Order of two Bloch levels at Γ in a body-centred tetragonal lattice with space group I4₁cd

A particle in the infinite continuum has H = −∇² + V, with

V = −3 C₁ − 6 C₂
C₁ = sin 2x sin y cos z − sin x sin 2y sin z
C₂ = cos x cos y cos 2z

The coordinates are the phases bᵢ·r of the conventional cell's reciprocal basis, so ∇² = ∂x² + ∂y² + 1.5∂z², with energies in units of ħ²b₁²/2m. Reciprocal vectors G = (h, j, l) have integer entries with h + j + l even, and |G|² = h² + j² + 1.5l².

At Bloch vector k = (0, 0, 0), sector A is odd under (x, y, z) → (−x, y, z + π) and (−y + π, −x, z + π/2). Sector B is even under (−x, y, z + π), and odd under (x, −y, z + π). Bound their lowest levels, E_A and E_B, and Δ = E_B − E_A.

Bounds are rounded outwards (lower ones down, upper ones up). Percentages, and bounds on Δ for this V, come from the printed numbers.

Term by term V ≥ −(3×2 + 6×1) = −12, and subdividing the cell proves V ≥ v = −6.01.

Sector A has symmetrized waves of kinetic energy 2, 2.5, 2.5, …, of which 13 are needed.

function | kinetic energy t | mean square
f₁ = sin x sin y | 2 | 1/4
f₂ = cos x cos z − cos y sin z | 2.5 | 1/2
f₃ = cos x sin z + cos y cos z | 2.5 | 1/2
f₄ = cos 2x cos y cos z + cos x cos 2y sin z | 6.5 | 1/4
f₅ = cos 2x cos y sin z − cos x cos 2y cos z | 6.5 | 1/4
f₆ = sin 3x sin y + sin x sin 3y | 10 | 1/2
f₇ = cos 3x cos z − cos 3y sin z | 10.5 | 1/2
f₈ = sin 2x sin 2y cos 2z | 14 | 1/8
f₉ = sin 2x sin 2y sin 2z | 14 | 1/8
f₁₀ = cos 3x cos 2y cos z − cos 2x cos 3y sin z | 14.5 | 1/4
f₁₁ = cos x sin 3z − cos y cos 3z | 14.5 | 1/2
f₁₂ = sin 3x sin y cos 2z − sin x sin 3y cos 2z | 16 | 1/4
f₁₃ = cos 2x cos y cos 3z − cos x cos 2y sin 3z | 18.5 | 1/4

C₁f₁ = (1/4) f₂ + (1/4) f₅ − (1/4) f₇ + (1/4) f₁₀
C₂f₁ = (1/4) f₈
Vf₁ = −0.75 f₂ − 0.75 f₅ + 0.75 f₇ − 1.5 f₈ − 0.75 f₁₀
C₁f₂ = (1/2) f₁ + (1/4) f₆ − (1/2) f₉ + (1/4) f₁₂
C₂f₂ = (1/4) f₃ + (1/4) f₄ − (1/4) f₁₁ + (1/4) f₁₃
Vf₂ = −1.5 f₁ − 1.5 f₃ − 1.5 f₄ − 0.75 f₆ + 1.5 f₉ + 1.5 f₁₁ − 0.75 f₁₂ − 1.5 f₁₃

So f₁ has energy θ = 2, and squared couplings (after normalization) w₂ = 0.75²×2 = 1.125, w₅ = 0.75² = 0.5625, w₇ = 0.75²×2 = 1.125, w₈ = 1.5²/2 = 1.125 and w₁₀ = 0.75² = 0.5625. Orthogonal to f₁ and f₂, H ≥ t + v ≥ 2.5 − 6.01 = −3.51. So E = −3.92 is a lower bound if the Schur complement of H − E on f₁ and f₂ is nonnegative. Each other function lowers that by at most the product of its couplings over t + v − E, which leaves 1/4 × [[a, b], [b, c]], with
a = 5.92 − 0.5625/4.41 − 1.125/8.41 − 1.125/11.91 − 0.5625/12.41 ≥ 5.518
c = 12.84 − 4.5/0.41 − 2.25/4.41 − 1.125/7.91 − 1.125/11.91 − 4.5/12.41 − 0.5625/13.91 − 2.25/16.41 ≥ 0.577
b = −1.5
As a > 0 and ac ≥ b², E_A ≥ −3.92. From above, f₁ + u f₂ has energy (2 − 3 u + 5 u²)/(1 + 2 u²), and u = 0.56 gives E_A ≤ 1.17.

Sector B starts at t = 2, 2.5, 2.5, …, of which 16 are needed.

function | t | mean square
g₁ = cos x sin y | 2 | 1/4
g₂ = sin x cos z | 2.5 | 1/4
g₃ = sin 2x cos y sin z | 6.5 | 1/8
g₄ = sin 2x cos y cos z | 6.5 | 1/8
g₅ = sin x cos 2y cos z | 6.5 | 1/8
g₆ = cos x sin y cos 2z | 8 | 1/8
g₇ = cos 3x sin y | 10 | 1/4
g₈ = sin 2y sin 2z | 10 | 1/4
g₉ = sin 2y cos 2z | 10 | 1/4
g₁₀ = sin 3x cos z | 10.5 | 1/4
g₁₁ = cos 2x sin 2y sin 2z | 14 | 1/8
g₁₂ = cos 2x sin 2y cos 2z | 14 | 1/8
g₁₃ = sin 3x cos 2y cos z | 14.5 | 1/8
g₁₄ = sin 2x cos 3y sin z | 14.5 | 1/8
g₁₅ = cos 3x sin y cos 2z | 16 | 1/8
g₁₆ = sin 2x cos y cos 3z | 18.5 | 1/8

C₁g₁ = (1/4) g₂ − (1/4) g₃ − (1/4) g₅ + (1/4) g₁₀ − (1/4) g₁₃ + (1/4) g₁₄
C₂g₁ = (1/4) g₉ + (1/4) g₁₂
Vg₁ = −0.75 g₂ + 0.75 g₃ + 0.75 g₅ − 1.5 g₉ − 0.75 g₁₀ − 1.5 g₁₂ + 0.75 g₁₃ − 0.75 g₁₄
C₁g₂ = (1/4) g₁ + (1/4) g₆ − (1/4) g₇ − (1/4) g₈ + (1/4) g₁₁ − (1/4) g₁₅
C₂g₂ = (1/4) g₄ + (1/4) g₁₆
Vg₂ = −0.75 g₁ − 1.5 g₄ − 0.75 g₆ + 0.75 g₇ + 0.75 g₈ − 0.75 g₁₁ + 0.75 g₁₅ − 1.5 g₁₆

Here θ = 2, and w₂ = 0.75² = 0.5625, w₃ = 0.75²/2 = 0.28125, w₅ = 0.75²/2 = 0.28125, w₉ = 1.5² = 2.25, w₁₀ = 0.75² = 0.5625, w₁₂ = 1.5²/2 = 1.125, w₁₃ = 0.75²/2 = 0.28125 and w₁₄ = 0.75²/2 = 0.28125. Keeping g₁ and g₂, with E = −3.52 below 2.5 − 6.01:
a = 5.52 − 0.5625/4.01 − 2.25/7.51 − 0.5625/8.01 − 1.125/11.51 − 0.5625/12.01 ≥ 4.865
c = 6.02 − 1.125/4.01 − 0.28125/5.51 − 1.125/7.51 − 0.28125/11.51 − 0.28125/13.51 − 1.125/16.01 ≥ 5.423
b = −0.75
As a > 0 and ac ≥ b², E_B ≥ −3.52. From above, g₁ + u g₂ has energy (2 − 1.5 u + 2.5 u²)/(1 + u²), and u = 0.72 gives E_B ≤ 1.46.

So far −4.69 ≤ Δ ≤ 5.38, which leaves the order open. Now let P project on a sector's n functions of least kinetic energy, listed above or not. Ritz's upper bound ignores the rest. Schur's lower bound keeps the couplings to them, but lowers V to −6.01 among them. Aronszajn's lowers W = V + 6.01 ≥ 0 to WP(PWP)⁻¹PW, and also bounds the second level, which Temple's inequality needs.

sector | n | Ritz (upper) | Schur | Aronszajn | Temple | (upper − best lower)/splitting | time
A | 1 | 2.00 | −3.73 | −3.53 | no bound | 715% | 5 ms
A | 3 | 0.56 | −0.61 | −0.40 | no bound | 124% | 5 ms
A | 8 | 0.42 | −0.11 | −0.04 | −3.96 | 59% | 5 ms
A | 21 | 0.0934 | 0.0842 | 0.0848 | −0.0511 | 1.1% | 6 ms
A | 54 | 0.0872 | 0.0859 | 0.0859 | 0.0574 | 0.17% | 12 ms
A | 123 | 0.0861171 | 0.0861114 | 0.0861116 | 0.0858486 | 0.00071% | 34 ms
B | 1 | 2.00 | −3.63 | −3.52 | no bound | 714% | 5 ms
B | 3 | 1.46 | −2.30 | −2.08 | no bound | 458% | 5 ms
B | 8 | 1.32 | 0.30 | 0.47 | no bound | 110% | 6 ms
B | 19 | 0.94 | 0.81 | 0.82 | −2.69 | 16% | 8 ms
B | 43 | 0.871 | 0.856 | 0.857 | 0.261 | 1.8% | 13 ms
B | 103 | 0.85960 | 0.85931 | 0.85932 | 0.83698 | 0.036% | 35 ms
B | 227 | 0.8593563 | 0.8593536 | 0.8593537 | 0.8589950 | 0.00034% | 0.1 s

Hence 0.7732366 ≤ Δ ≤ 0.7732447, and A is lower. Among all the levels at this k (uncertified), E_A is band 2 and E_B is shared by bands 5 and 6.

First-order perturbation theory gives Δ = 0, missing the splitting. Second order gives 2 − 1.125/0.5 − 0.5625/4.5 − 1.125/8.5 − 1.125/12 − 0.5625/12.5 ≈ −0.646 for A, which is provably too low, by about 95% of |Δ|. For B it gives 2 − 0.5625/0.5 − 0.5625/4.5 − 2.25/8 − 0.5625/8.5 − 1.125/12 − 0.5625/12.5 ≈ 0.264, which is provably too low, by about 77% of |Δ|.

By Hellmann–Feynman, ⟨C⟩ is a level's slope in that term's amplitude. Every term has mean 0 in f₁ and g₁. The means in the converged states are uncertified, and the last column is proved.

term | mean in state A | in state B | Δ without the term
C₁ | 0.27 | 0.38 | [1.14, 1.15]
C₂ | 0.33 | 0.13 | [0.285, 0.286]